Spin conditions in density-matrix bounds: hydrazine (H₂NNH₂) with N1–H1 at 1.5 Å, (6e, 6o)

The model geometry is C2, with these bond lengths in Å: N1–N2 1.40; N1–H1, N2–H3 1.02; N1–H2, N2–H4 1.01. Angles: H1–N1–N2 114°, H2–N1–N2 110°. Dihedrals: H1–N1–N2–H3 −32°, H2–N1–N2–H3 91°. From there N1–H1 is set to 1.5 Å, the pieces moving rigidly. H is the Coulomb Hamiltonian of 6 electrons in the 6 natural orbitals of a CASSCF/cc-pVDZ solution, averaged equally over triplet and singlet, with 6 inner orbitals kept full. This finite model is defined by its integrals in double precision, and its lower bounds say nothing about the continuum.

Orbitals (main atomic weights):
1: σ(N2–H4); N2 2p 46%, H4 1s 30%
2: σ(N1–H2); N1 2p 47%, H2 1s 32%
3: σ(N1–H1); N1 2p 56%, H1 1s 38%
4: σ*(N1–H1); H1 1s 50%, N1 2p 37%
5: σ*(N1–H2); H2 1s 57%, N1 2p 25%
6: σ*(N2–H4); H4 1s 56%, N2 2p 25%

The determinant Φ with occupations |221100⟩ and unpaired spins up lies at −110.9968 hartree. E is H's lowest triplet eigenvalue, in millihartree (mEh) from there, and −E will be called the correlation energy. How much does each way of imposing the spin tighten the lower bound, and can the bounds order the triplet and the singlet of this H?

Energy bounds are rounded outwards (lower ones down, upper ones up). The gaps and percentages that follow come from the printed numbers, and are rounded up where marked ≤.

⟨H⟩ is linear in the one- and two-electron density matrices (the moments), so its minimum under conditions that every state obeys is a lower bound, here certified in interval arithmetic. The minimizing moments are called the optimum. With annihilators a, occupations n = a†a and their total N, ⟨B†B⟩ ≥ 0 for any linear combination B of monomials aa (D), a†a† (Q) or a†a (G). For aaa (T1) or a†aa (T2), the three-electron terms cancel in ⟨B†B + BB†⟩ ≥ 0. T2′ is ⟨B†B + CC†⟩ ≥ 0, where C is of type a†aa and B adds single annihilators to it.

Full CI (189 triplet functions) gives a state Ψ with the leading weights |221100⟩ 0.979, |201120⟩ 0.0074, |021102⟩ 0.0060, |111102⟩ 0.0025, |111120⟩ 0.0019, |211110⟩ 0.00093 and occupations 1.982, 1.977, 1.000, 1.000, 0.021, 0.018. Ψ proves E ≤ −38.856 and is numerically exact, so a lower bound's gap to that is its own slack. The lowest singlet (led by |222000⟩ 0.922, |220200⟩ 0.056) is at most −167.684, the lowest quintet (led by |211110⟩ 0.929, |121110⟩ 0.052) is at most 672.6 and the lowest septet (led by |111111⟩ 1.00) is at most 1468.9.

With only ⟨X(N − 6)⟩ = 0, for X = 1 or a†a, every spin is admitted, so the singlet caps the bound at −167.684. ⟨X(S_z − 1)⟩ = 0 admits every S ≥ 1. ⟨S²⟩ = 2 on spin-averaged moments admits mixtures, such as 5/6 singlet and 1/6 septet (5/6×0 + 1/6×12 = 2). Those trial states give 5/6×(−167.684) + 1/6×1468.9 ≈ 105.1, which is above E, so this mixture does no harm. One can also fix ⟨S²⟩ together with any S_z of the triplet. In the top component, S_z = 1, which is Ψ's and has 4 ↑ and 2 ↓ electrons, ⟨S₋S₊⟩ = 2 − 1×2 = 0, so ⟨XS₊⟩ = 0 as well.

Lower bounds on E, with gaps over the correlation energy:
imposed | moments | DQG | DQG+T1 | DQG+T1+T2′ | seconds | ⟨S²⟩ at DQG
no spin | 372 | −169.9 (337%) | −168.0 (332%) | −167.8 (332%) | 0.08/0.2/1.1 | 0.00
S², averaged | 372 | −46.31 (19%) | −39.062 (0.53%) | −38.899 (0.11%) | 0.08/0.2/1.1 | 2.00
S_z = 1 alone | 948 | −38.945 (0.23%) | −38.865 (0.023%) | −38.858 (≤ 0.0052%) | 0.6/0.9/6.6 | 2.00
S², S_z = 0 | 948 | −46.19 (19%) | −39.010 (0.40%) | −38.878 (0.057%) | 0.5/0.8/5.8 | 2.00
S², S_z = 1, S₊ | 948 | −38.940 (0.22%) | −38.864 (0.021%) | −38.858 (≤ 0.0052%) | 0.6/0.9/6.6 | 2.00

The top component closes 99% of the averaged DQG gap. In a true triplet, the projection theorem gives that component's n↑, n↓ = n/2 ± 1/2 ⟨s·S⟩ for an orbital with occupation n and spin s. At the DQG optima (uncertified):
orbital | n↑, n↓ in Ψ | top component | averaged n | averaged ⟨s·S⟩ | implied n↑, n↓
1 | 0.991, 0.991 | 0.991, 0.991 | 1.977 | 0.010 | 0.994, 0.984
2 | 0.990, 0.988 | 0.990, 0.988 | 1.968 | 0.016 | 0.992, 0.976
3 | 0.999, 0.001 | 0.999, 0.001 | 1.045 | 0.974 | 1.010, 0.036
4 | 0.999, 0.001 | 0.999, 0.001 | 0.956 | 0.974 | 0.965, −0.009
5 | 0.011, 0.010 | 0.011, 0.010 | 0.030 | 0.013 | 0.022, 0.009
6 | 0.009, 0.009 | 0.009, 0.009 | 0.024 | 0.012 | 0.018, 0.006
No triplet has n₃↑ = 1.010 or n₄↓ = −0.009.

Even in the top component, the DQG optimum violates T1, for example on orbitals 1 [σ(N2–H4)], 2 [σ(N1–H2)], 5 [σ*(N1–H2)] and 6 [σ*(N2–H4)]. Take B₁ = a₆↓a₅↓a₂↑ and B₂ = a₆↓a₅↓a₁↑ (braces are anticommutators).
rounded mean of | Ψ | DQG
{B₁†, B₁} = n₂↑n₅↓n₆↓ + (1−n₂↑)(1−n₅↓)(1−n₆↓) = 1 − n₂↑ − n₅↓ − n₆↓ + n₂↑n₅↓ + n₂↑n₆↓ + n₅↓n₆↓ | 0.00039 | 0.00030
{B₂†, B₂} = n₁↑n₅↓n₆↓ + (1−n₁↑)(1−n₅↓)(1−n₆↓) | 0.00011 | 0.00000
{B₁†, B₂} = [n₅↓n₆↓ − (1−n₅↓)(1−n₆↓)]a†₂↑a₁↑ = −(1 − n₅↓ − n₆↓)a†₂↑a₁↑ | 0.00012 | 0.00017
In the last column B₂ has a mean square of about zero, which by Cauchy–Schwarz leaves no room for such a cross term. For B = B₁ − 2B₂, ⟨B†B + BB†⟩ = 0.00030 + 4×0.00000 − 4×0.00017 = −0.00038, against 0.00035 in Ψ. Alone, this 2×2 block gains next to nothing.

There too, the DQG optimum violates T2, for example on orbitals 5 [σ*(N1–H2)] and 6 [σ*(N2–H4)]. For B = a†₆↑a₆↓a₅↓, {B†, B} = n₅↓(1−n₆↑)n₆↓ + (1−n₅↓)n₆↑(1−n₆↓) = n₆↑ − n₅↓n₆↑ + n₅↓n₆↓ − n₆↑n₆↓ has the mean 0.00009 in Ψ, but −0.00007 in that optimum. Alone, this inequality gains next to nothing.

With averaged moments, the DQG optimum violates T1, for example on orbitals 1 [σ(N2–H4)], 3 [σ(N1–H1)] and 6 [σ*(N2–H4)]. For B = a₆↑a₃↓a₁↑, {B†, B} = n₁↑n₃↓n₆↑ + (1−n₁↑)(1−n₃↓)(1−n₆↑) = 1 − n₁↑ − n₃↓ − n₆↑ + n₁↑n₃↓ + n₁↑n₆↑ + n₃↓n₆↑ has the mean 0.002 in the averaged Ψ, but −0.002 in that optimum.

The singlet is bounded with averaged moments and ⟨S²⟩ = 0. With the top component's bounds and the two trial energies, that encloses its height above the triplet.
conditions | singlet ≥ | at least | at most
DQG | −169.69 | −169.69 − (−38.856) = −130.834 | −167.684 − (−38.940) = −128.744
DQG+T1 | −167.985 | −167.985 − (−38.856) = −129.129 | −167.684 − (−38.864) = −128.820
DQG+T1+T2′ | −167.714 | −167.714 − (−38.856) = −128.858 | −167.684 − (−38.858) = −128.826
DQG proves that the singlet is the lower of the two in these orbitals, and the last rung pins the splitting to a width of 0.032, or 0.025% of the trial energies' difference.